# Squares that vanish on the high-spin state: the two half-filled orbitals of the triplet [CH2]N=N[O]

The triplet CH₂N₂O (SMILES [CH2]N=N[O], with its heavy atoms numbered from the left). It lies in the xy plane. Bond lengths in Å: C–N2 1.29; N3–O 1.22. We keep 2 electrons in 2 localized ROHF/6-31G orbitals of the triplet, and freeze the other 28. Half filled in the mean field: 1 = π*(N3–O), 2 = pz(C) − pz(N3) + pz(O).

H = Σ h_pq E_pq + ½ Σ (pq|rs) (E_pq E_rs − δ_qr E_ps), where E_pq = a†_p↑ a_q↑ + a†_p↓ a_q↓. It is defined by these rounded integrals, in millihartree, with h_pq = h_qp and (pq|rs) = (qp|rs) = (rs|pq). Any others are zero.
h11 = −892, h22 = −816
(11|11) = 526, (11|22) = 450, (22|22) = 475
(12|12) = 22

Proved bounds are rounded outwards. Means, estimates and other approximate numbers below are rounded one at a time, so a list of them can miss its exact total in the last digit, and one that shows as zero may just be small.

The determinant |↑↑⟩, with every spin up, is the only one with its spin, so it is an exact eigenstate. Its energy is E₀ = −892 − 816 + 450 − 22 = −1280. Is it the lowest state of 2 electrons, and by how much? The aim is to decide that by writing H − E₀ as a sum of squares |A|² = A†A with nothing left over.

Diagonalizing in floating point finds no lower state, so try to prove that there is none.

## Which squares can appear

The squares must add up to zero in this state, so each A must annihilate it. Write E12 for E_pq with p = 1 and q = 2, n1 = E11 and T12 = E12 + E21. The state has no singlet pair to remove and no room to add one, so P_pp = a_p↓ a_p↑ and P_pq = a_q↓ a_p↑ + a_p↓ a_q↑ annihilate it, and so do their adjoints. No electron can move either, so E_pq − δ_pq annihilates it too. Operators that remove a triplet pair don't, so the repulsion of triplet pairs has to be disposed of in some other way. Between the pairs pq and rs it is (pr|qs) − (ps|qr), with the lower triangle
12: 428

## Cancelling the triplet repulsion

Each electron has one partner, so for any symmetric matrix λ we may subtract λ(1) + λ(2) from the repulsion of every pair if we add λ to h. With one triplet pair, half its repulsion on the diagonal of λ cancels it:
λ11 = 214, λ22 = 214

What remains is H − E₀ = Σ M_xy P_x†P_y + f. Between the pairs pq and rs, M is half of (pr|qs) + (ps|qr) for the shifted repulsion:
P11: 98
P22: 22, 47
P12: 0, 0, 22
The one-electron part f vanishes in the high-spin state. With its highest level taken as zero, it is
f = 76 − 76 n1

## Paying for the one-electron part

Let N_s = Σ |P_pp|² + ½ Σ_{p<q} |P_pq|² count the singlet pairs. It equals (2 − S(S + 1))/2 for total spin S, and so does the same sum for the adjoints. Call the margin of a matrix the largest γ for which its quadratic form is still a sum of squares after subtracting γ N_s. It is the lowest eigenvalue between normalized pairs, which we round down and check exactly. M has the margin 38.8, but f favours pairing the electrons in its lowest eigenvectors, and has to be paid for first.

The squares of the adjoints supply one-electron terms. For different p, q and r,
P_pp P_pp† − P_pp† P_pp = 1 − n_p
P_pq P_pq† − P_pq† P_pq = 2 − n_p − n_q
P_pq P_pp† − P_pp† P_pq = −E_pq
So look for a symmetric Q with Σ Q_xy (P_y P_x† − P_x† P_y) = f, up to a multiple of the fixed number of electrons. Then what remains is Σ Q_xy P_y P_x† + Σ (M − Q)_xy P_x†P_y. The simplest solution pays for each level with its own P_pp, and for each hop with the P_pp of the lower of its two orbitals:
Q(P11, P11) = 76
Q has the margin 0 and M − Q has 9.1, so H − E₀ ≥ 9.1 N_s.

There are more unknowns than equations, so the other pairs can share the load. A numerical search for the largest total margin reaches about 17.4 (computed, not proved), and its rounded Q is
Q(P11, P11) = 79, Q(P22, P22) = 3, Q(P11, P22) = 17
Q has the margin −0.7 and M − Q has 18, so H − E₀ ≥ 17.3 N_s.

## Result

So it is proved that the multiplet with S = 1 is the only ground state of this Hamiltonian, as Hund's first rule would suggest, with the energy −1280 exactly, and that every other spin lies above it by at least the amount in the table. Only these orbitals take part, and they were optimized for one spin, so this doesn't settle the molecule's own spin.
The last column comes from diagonalizing in floating point, and isn't part of the proof.

| S | N_s | lower bound on its energy minus E₀ | computed |
| --- | --- | --- | --- |
| 0 | 1 | 17.3 | 17.4 |

# The same method for the three half-filled orbitals of KSi at 2.76 Å, taken as a quartet

KSi, with its nuclei 2.76 Å apart along z. We keep 3 electrons in 3 localized ROHF/def2-TZVP orbitals of the quartet, and freeze the other 30. Half filled in the mean field: 1 = pz(Si), 2 = px(Si), 3 = py(Si).

H = Σ h_pq E_pq + ½ Σ (pq|rs) (E_pq E_rs − δ_qr E_ps), where E_pq = a†_p↑ a_q↑ + a†_p↓ a_q↓. It is defined by these rounded integrals, in millihartree, with h_pq = h_qp and (pq|rs) = (qp|rs) = (rs|pq). Any others are zero.
h11 = −777, h22 = −768, h33 = −768
(11|11) = 332, (11|22) = 291, (11|33) = 291, (22|22) = 322, (22|33) = 287, (33|33) = 322
(12|12) = 19, (13|13) = 19, (23|23) = 17

The determinant |↑↑↑⟩, with every spin up, is the only one with its spin, so it is an exact eigenstate. Its energy is E₀ = −777 − 768 − 768 + 291 + 291 + 287 − 19 − 19 − 17 = −1499. Is it the lowest state of 3 electrons, and by how much? The aim is to decide that by writing H − E₀ as a sum of squares |A|² = A†A with nothing left over.

Diagonalizing in floating point finds no lower state, so try to prove that there is none.

## Which squares can appear

The state has no singlet pair to remove and no room to add one, so P_pp = a_p↓ a_p↑ and P_pq = a_q↓ a_p↑ + a_p↓ a_q↑ annihilate it, and so do their adjoints. Operators that remove a triplet pair don't, so the repulsion of triplet pairs has to be disposed of in some other way. Between the pairs pq and rs it is (pr|qs) − (ps|qr), with the lower triangle
12: 272
13: 0, 272
23: 0, 0, 270

## Cancelling the triplet repulsion

Each electron has two partners, so for any symmetric matrix λ we may subtract λ(1) + λ(2) from the repulsion of every pair if we add 2 λ to h. With three orbitals, λ has just as many elements as the triplet matrix, and cancels it exactly. The diagonal needs λ_pp + λ_qq = (pp|qq) − (pq|pq), and the rest λ_pq = (pq|rr) − (pr|rq), where r is the third orbital:
λ11 = 137, λ22 = 135, λ33 = 135

What remains is H − E₀ = Σ M_xy P_x†P_y + f. Between the pairs pq and rs, M is half of (pr|qs) + (ps|qr) for the shifted repulsion:
P11: 58
P22: 19, 52
P33: 19, 17, 52
P12: 0, 0, 0, 19
P13: 0, 0, 0, 0, 19
P23: 0, 0, 0, 0, 0, 17
The one-electron part f vanishes in the high-spin state. With its highest level taken as zero, it is
f = 5 − 5 n1

## Paying for the one-electron part

Let N_s = Σ |P_pp|² + ½ Σ_{p<q} |P_pq|² count the singlet pairs. It equals (3.75 − S(S + 1))/2 for total spin S, and so does the same sum for the adjoints. M has the margin 34, but f favours pairing the electrons in its lowest eigenvectors, and has to be paid for first.

For different p, q and r,
P_pp P_pp† − P_pp† P_pp = 1 − n_p
P_pq P_pq† − P_pq† P_pq = 2 − n_p − n_q
P_pq P_pp† − P_pp† P_pq = −E_pq
P_rq P_rp† − P_rp† P_rq = −E_pq
The simplest solution pays for each level with its own P_pp, and for each hop with the P_pp of the lower of its two orbitals:
Q(P11, P11) = 5
Q has the margin 0 and M − Q has 32.9, so H − E₀ ≥ 32.9 N_s.

A numerical search for the largest total margin reaches about 34.0 (computed, not proved), and its rounded Q gains only 1.1 over the simplest solution, so we keep the simplest one.

## Result

So it is proved that the multiplet with S = 3/2 is the only ground state of this Hamiltonian, as Hund's first rule would suggest, with the energy −1499 exactly, and that every other spin lies above it by at least the amount in the table. Only these orbitals take part, and they were optimized for one spin, so this doesn't settle the molecule's own spin.
The last column comes from diagonalizing in floating point, and isn't part of the proof.

| S | N_s | lower bound on its energy minus E₀ | computed |
| --- | --- | --- | --- |
| 1/2 | 1.5 | 49.35 | 53.0 |

# The same method for the three half-filled orbitals of KSi at 4.70 Å, taken as a quartet

KSi, with its nuclei 4.70 Å apart along z. We keep 3 electrons in 3 localized ROHF/def2-TZVP orbitals of the quartet, and freeze the other 30. Half filled in the mean field: 1 = σ(K–Si), 2 = px(Si), 3 = py(Si).

H = Σ h_pq E_pq + ½ Σ (pq|rs) (E_pq E_rs − δ_qr E_ps), where E_pq = a†_p↑ a_q↑ + a†_p↓ a_q↓. It is defined by these rounded integrals, in millihartree, with h_pq = h_qp and (pq|rs) = (qp|rs) = (rs|pq). Any others are zero.
h11 = −594, h22 = −702, h33 = −702
(11|11) = 218, (11|22) = 222, (11|33) = 222, (22|22) = 334, (22|33) = 298, (33|33) = 334
(12|12) = 11, (13|13) = 11, (23|23) = 18

The determinant |↑↑↑⟩, with every spin up, is the only one with its spin, so it is an exact eigenstate. Its energy is E₀ = −594 − 702 − 702 + 222 + 222 + 298 − 11 − 11 − 18 = −1296. Is it the lowest state of 3 electrons, and by how much? The aim is to decide that by writing H − E₀ as a sum of squares |A|² = A†A with nothing left over.

Diagonalizing in floating point finds no lower state, so try to prove that there is none.

## Which squares can appear

The state has no singlet pair to remove and no room to add one, so P_pp = a_p↓ a_p↑ and P_pq = a_q↓ a_p↑ + a_p↓ a_q↑ annihilate it, and so do their adjoints. Operators that remove a triplet pair don't, so the repulsion of triplet pairs has to be disposed of in some other way. Between the pairs pq and rs it is (pr|qs) − (ps|qr), with the lower triangle
12: 211
13: 0, 211
23: 0, 0, 280

## Cancelling the triplet repulsion

Each electron has two partners, so for any symmetric matrix λ we may subtract λ(1) + λ(2) from the repulsion of every pair if we add 2 λ to h. The diagonal needs λ_pp + λ_qq = (pp|qq) − (pq|pq), and the rest λ_pq = (pq|rr) − (pr|rq), where r is the third orbital:
λ11 = 71, λ22 = 140, λ33 = 140

What remains is H − E₀ = Σ M_xy P_x†P_y + f. Between the pairs pq and rs, M is half of (pr|qs) + (ps|qr) for the shifted repulsion:
P11: 76
P22: 11, 54
P33: 11, 18, 54
P12: 0, 0, 0, 11
P13: 0, 0, 0, 0, 11
P23: 0, 0, 0, 0, 0, 18
The one-electron part f vanishes in the high-spin state. With its highest level taken as zero, it is
f = 30 − 30 n1

## Paying for the one-electron part

Let N_s = Σ |P_pp|² + ½ Σ_{p<q} |P_pq|² count the singlet pairs. It equals (3.75 − S(S + 1))/2 for total spin S, and so does the same sum for the adjoints. M has the margin 22, but f favours pairing the electrons in its lowest eigenvectors, and has to be paid for first.

The simplest solution pays for each level with its own P_pp, and for each hop with the P_pp of the lower of its two orbitals:
Q(P11, P11) = 30
Q has the margin 0 and M − Q has 22, so H − E₀ ≥ 22 N_s.

A numerical search for the largest total margin reaches about 22.0 (computed, not proved), and its rounded Q gains nothing over the simplest solution, so we keep the simplest one.

## Result

So it is proved that the multiplet with S = 3/2 is the only ground state of this Hamiltonian, as Hund's first rule would suggest, with the energy −1296 exactly, and that every other spin lies above it by at least the amount in the table. Only these orbitals take part, and they were optimized for one spin, so this doesn't settle the molecule's own spin.
The last column comes from diagonalizing in floating point, and isn't part of the proof.

| S | N_s | lower bound on its energy minus E₀ | computed |
| --- | --- | --- | --- |
| 1/2 | 1.5 | 33 | 33.0 |

# The same method for the three half-filled orbitals of KSi at 5.50 Å, taken as a quartet

KSi, with its nuclei 5.50 Å apart along z. We keep 3 electrons in 3 localized ROHF/def2-TZVP orbitals of the quartet, and freeze the other 30. Half filled in the mean field: 1 = s(K), 2 = px(Si), 3 = py(Si).

H = Σ h_pq E_pq + ½ Σ (pq|rs) (E_pq E_rs − δ_qr E_ps), where E_pq = a†_p↑ a_q↑ + a†_p↓ a_q↓. It is defined by these rounded integrals, in millihartree, with h_pq = h_qp and (pq|rs) = (qp|rs) = (rs|pq). Any others are zero.
h11 = −392, h22 = −688, h33 = −688
(11|11) = 167, (11|22) = 121, (11|33) = 121, (22|22) = 353, (22|33) = 313, (33|33) = 353
(12|12) = 2, (13|13) = 2, (23|23) = 20

The determinant |↑↑↑⟩, with every spin up, is the only one with its spin, so it is an exact eigenstate. Its energy is E₀ = −392 − 688 − 688 + 121 + 121 + 313 − 2 − 2 − 20 = −1237. Is it the lowest state of 3 electrons, and by how much? The aim is to decide that by writing H − E₀ as a sum of squares |A|² = A†A with nothing left over.

Diagonalizing in floating point finds no lower state, so try to prove that there is none.

## Which squares can appear

The state has no singlet pair to remove and no room to add one, so P_pp = a_p↓ a_p↑ and P_pq = a_q↓ a_p↑ + a_p↓ a_q↑ annihilate it, and so do their adjoints. Operators that remove a triplet pair don't, so the repulsion of triplet pairs has to be disposed of in some other way. Between the pairs pq and rs it is (pr|qs) − (ps|qr), with the lower triangle
12: 119
13: 0, 119
23: 0, 0, 293

## Cancelling the triplet repulsion

Each electron has two partners, so for any symmetric matrix λ we may subtract λ(1) + λ(2) from the repulsion of every pair if we add 2 λ to h. The diagonal needs λ_pp + λ_qq = (pp|qq) − (pq|pq), and the rest λ_pq = (pq|rr) − (pr|rq), where r is the third orbital:
λ11 = −27.5, λ22 = 146.5, λ33 = 146.5

What remains is H − E₀ = Σ M_xy P_x†P_y + f. Between the pairs pq and rs, M is half of (pr|qs) + (ps|qr) for the shifted repulsion:
P11: 222
P22: 2, 60
P33: 2, 20, 60
P12: 0, 0, 0, 2
P13: 0, 0, 0, 0, 2
P23: 0, 0, 0, 0, 0, 20
The one-electron part f vanishes in the high-spin state. With its highest level taken as zero, it is
f = 52 − 52 n1

## Paying for the one-electron part

Let N_s = Σ |P_pp|² + ½ Σ_{p<q} |P_pq|² count the singlet pairs. It equals (3.75 − S(S + 1))/2 for total spin S, and so does the same sum for the adjoints. M has the margin 4, but f favours pairing the electrons in its lowest eigenvectors, and has to be paid for first.

The simplest solution pays for each level with its own P_pp, and for each hop with the P_pp of the lower of its two orbitals:
Q(P11, P11) = 52
Q has the margin 0 and M − Q has 4, so H − E₀ ≥ 4 N_s.

A numerical search for the largest total margin reaches about 4.0 (computed, not proved), and its rounded Q gains nothing over the simplest solution, so we keep the simplest one.

## Result

So it is proved that the multiplet with S = 3/2 is the only ground state of this Hamiltonian, as Hund's first rule would suggest, with the energy −1237 exactly, and that every other spin lies above it by at least the amount in the table. Only these orbitals take part, and they were optimized for one spin, so this doesn't settle the molecule's own spin.
The last column comes from diagonalizing in floating point, and isn't part of the proof.

| S | N_s | lower bound on its energy minus E₀ | computed |
| --- | --- | --- | --- |
| 1/2 | 1.5 | 6 | 6.0 |

# The same method for the three half-filled orbitals of FeAl²⁺ at 2.65 Å, taken as a quartet

FeAl²⁺, with its nuclei 2.65 Å apart along z. We keep 3 electrons in 3 localized ROHF/def2-TZVP orbitals of the quartet, and freeze the other 34. Half filled in the mean field: 1 = dz²(Fe), 2 = d′′(Fe), 3 = d′′′(Fe).

H = Σ h_pq E_pq + ½ Σ (pq|rs) (E_pq E_rs − δ_qr E_ps), where E_pq = a†_p↑ a_q↑ + a†_p↓ a_q↓. It is defined by these rounded integrals, in millihartree, with h_pq = h_qp and (pq|rs) = (qp|rs) = (rs|pq). Any others are zero.
h11 = −2448, h22 = −2478, h33 = −2478
(11|11) = 858, (11|22) = 800, (11|33) = 800, (22|22) = 878, (22|33) = 816, (33|33) = 878
(12|12) = 34, (13|13) = 34, (23|23) = 31

The determinant |↑↑↑⟩, with every spin up, is the only one with its spin, so it is an exact eigenstate. Its energy is E₀ = −2448 − 2478 − 2478 + 800 + 800 + 816 − 34 − 34 − 31 = −5087. Is it the lowest state of 3 electrons, and by how much? The aim is to decide that by writing H − E₀ as a sum of squares |A|² = A†A with nothing left over.

Diagonalizing in floating point finds no lower state, so try to prove that there is none.

## Which squares can appear

The state has no singlet pair to remove and no room to add one, so P_pp = a_p↓ a_p↑ and P_pq = a_q↓ a_p↑ + a_p↓ a_q↑ annihilate it, and so do their adjoints. Operators that remove a triplet pair don't, so the repulsion of triplet pairs has to be disposed of in some other way. Between the pairs pq and rs it is (pr|qs) − (ps|qr), with the lower triangle
12: 766
13: 0, 766
23: 0, 0, 785

## Cancelling the triplet repulsion

Each electron has two partners, so for any symmetric matrix λ we may subtract λ(1) + λ(2) from the repulsion of every pair if we add 2 λ to h. The diagonal needs λ_pp + λ_qq = (pp|qq) − (pq|pq), and the rest λ_pq = (pq|rr) − (pr|rq), where r is the third orbital:
λ11 = 373.5, λ22 = 392.5, λ33 = 392.5

What remains is H − E₀ = Σ M_xy P_x†P_y + f. Between the pairs pq and rs, M is half of (pr|qs) + (ps|qr) for the shifted repulsion:
P11: 111
P22: 34, 93
P33: 34, 31, 93
P12: 0, 0, 0, 34
P13: 0, 0, 0, 0, 34
P23: 0, 0, 0, 0, 0, 31
The one-electron part f vanishes in the high-spin state. With its highest level taken as zero, it is
f = 8 − 8 n1

## Paying for the one-electron part

Let N_s = Σ |P_pp|² + ½ Σ_{p<q} |P_pq|² count the singlet pairs. It equals (3.75 − S(S + 1))/2 for total spin S, and so does the same sum for the adjoints. M has the margin 62, but f favours pairing the electrons in its lowest eigenvectors, and has to be paid for first.

The simplest solution pays for each level with its own P_pp, and for each hop with the P_pp of the lower of its two orbitals:
Q(P11, P11) = 8
Q has the margin 0 and M − Q has 62, so H − E₀ ≥ 62 N_s.

A numerical search for the largest total margin reaches about 62.0 (computed, not proved), and its rounded Q gains nothing over the simplest solution, so we keep the simplest one.

## Result

So it is proved that the multiplet with S = 3/2 is the only ground state of this Hamiltonian, as Hund's first rule would suggest, with the energy −5087 exactly, and that every other spin lies above it by at least the amount in the table. Only these orbitals take part, and they were optimized for one spin, so this doesn't settle the molecule's own spin.
The last column comes from diagonalizing in floating point, and isn't part of the proof.

| S | N_s | lower bound on its energy minus E₀ | computed |
| --- | --- | --- | --- |
| 1/2 | 1.5 | 93 | 96.0 |

# The same method for the three half-filled orbitals of CrC⁺ at 1.66 Å, taken as a quartet

CrC⁺, with its nuclei 1.66 Å apart along z. We keep 3 electrons in 3 localized ROHF/def2-TZVP orbitals of the quartet, and freeze the other 26. Half filled in the mean field: 1 = sp(C), 2 = πx(Cr–C), 3 = d(Cr).

H = Σ h_pq E_pq + ½ Σ (pq|rs) (E_pq E_rs − δ_qr E_ps), where E_pq = a†_p↑ a_q↑ + a†_p↓ a_q↓. It is defined by these rounded integrals, in millihartree, with h_pq = h_qp and (pq|rs) = (qp|rs) = (rs|pq). Any others are zero.
h11 = −1451, h22 = −1465, h33 = −1328, h13 = 99
(11|11) = 602, (11|22) = 490, (11|33) = 299, (22|22) = 527, (22|33) = 337, (33|33) = 688
(12|12) = 30, (13|13) = 5, (23|23) = 8
(11|13) = −22, (22|13) = −15, (33|13) = −15
(12|23) = −1

The determinant |↑↑↑⟩, with every spin up, is the only one with its spin, so it is an exact eigenstate. Its energy is E₀ = −1451 − 1465 − 1328 + 490 + 299 + 337 − 30 − 5 − 8 = −3161. Is it the lowest state of 3 electrons, and by how much? The aim is to decide that by writing H − E₀ as a sum of squares |A|² = A†A with nothing left over.

Let E be the lowest energy. Diagonalizing in floating point puts it below E₀, so first prove that.

## A trial state

H is small enough to diagonalize numerically, so we use the ground state and its energy to choose a short trial state, allowing up to seven configurations and 26 determinants in all. For an upper bound, mix these configurations, where |0↑2⟩ means a†_2↑ a†_3↑ a†_3↓ acting on the vacuum, and so on:
φ1 = |↑↑↓⟩ − |↓↑↑⟩
φ2 = |0↑2⟩
φ3 = |2↑0⟩
The determinant |↑↑↓⟩ has the energy −1451 − 1465 − 1328 + 490 + 299 + 337 − 30 = −3148. By the Slater–Condon rules, the lower triangle of ⟨φi|H + 3148|φj⟩ is
φ1: 32
φ2: −139, 381
φ3: −125, 5, 333
Take ψ = 20 φ1 + 7 φ2 + 7 φ3. Then ⟨ψ|H + 3148|ψ⟩ = −25644 and ⟨ψ|ψ⟩ = 898, so E ≤ −3148 − 25644/898 ≤ −3176.5.

That is at least 15.5 below E₀, so the high-spin state isn't the ground state, and something must be left over. The same squares will then bound how much lower the other spins can be.

## Which squares can appear

The state has no singlet pair to remove and no room to add one, so P_pp = a_p↓ a_p↑ and P_pq = a_q↓ a_p↑ + a_p↓ a_q↑ annihilate it, and so do their adjoints. Operators that remove a triplet pair don't, so the repulsion of triplet pairs has to be disposed of in some other way. Between the pairs pq and rs it is (pr|qs) − (ps|qr), with the lower triangle
12: 460
13: 0, 294
23: 14, 0, 329

## Cancelling the triplet repulsion

Each electron has two partners, so for any symmetric matrix λ we may subtract λ(1) + λ(2) from the repulsion of every pair if we add 2 λ to h. The diagonal needs λ_pp + λ_qq = (pp|qq) − (pq|pq), and the rest λ_pq = (pq|rr) − (pr|rq), where r is the third orbital:
λ11 = 212.5, λ22 = 247.5, λ33 = 81.5, λ13 = −14

What remains is H − E₀ = Σ M_xy P_x†P_y + f. Between the pairs pq and rs, M is half of (pr|qs) + (ps|qr) for the shifted repulsion:
P11: 177
P22: 30, 32
P33: 5, 8, 525
P12: 0, 0, 0, 30
P13: −8, −1, −1, 0, 5
P23: 0, 0, 0, −1, 0, 8
The one-electron part f vanishes in the high-spin state. With its highest level taken as zero, it is
f = 251 − 56 n1 − 195 n3 + 71 T13

## Paying for the one-electron part

Let N_s = Σ |P_pp|² + ½ Σ_{p<q} |P_pq|² count the singlet pairs. It equals (3.75 − S(S + 1))/2 for total spin S, and so does the same sum for the adjoints. M has the margin 9.2, but f favours pairing the electrons in its lowest eigenvectors, and has to be paid for first.

The simplest solution pays for each level with its own P_pp, and for each hop with the P_pp of the lower of its two orbitals:
Q(P11, P11) = 56, Q(P33, P33) = 195, Q(P33, P13) = −71
Q has the margin −42.5 and M − Q has −19.3, so H − E₀ ≥ −61.8 N_s.

A numerical search for the largest total margin reaches about −19.6 (computed, not proved), and its rounded Q is
Q(P11, P11) = 58, Q(P22, P22) = 1, Q(P33, P33) = 209, Q(P12, P12) = 21, Q(P13, P13) = 8, Q(P23, P23) = 9, Q(P11, P22) = 7, Q(P11, P33) = 69, Q(P11, P13) = −18, Q(P22, P33) = 15, Q(P22, P13) = −3, Q(P33, P13) = −39, Q(P12, P23) = −14
Q has the margin −0.5 and M − Q has −19.9, so H − E₀ ≥ −20.4 N_s.

## Result

So it is proved that the ground state of this Hamiltonian lies between 15.5 and 30.6 below the high-spin state, and that each spin obeys the bound in the table.
The last column comes from diagonalizing in floating point, and isn't part of the proof.

| S | N_s | lower bound on its energy minus E₀ | computed |
| --- | --- | --- | --- |
| 1/2 | 1.5 | −30.6 | −19.9 |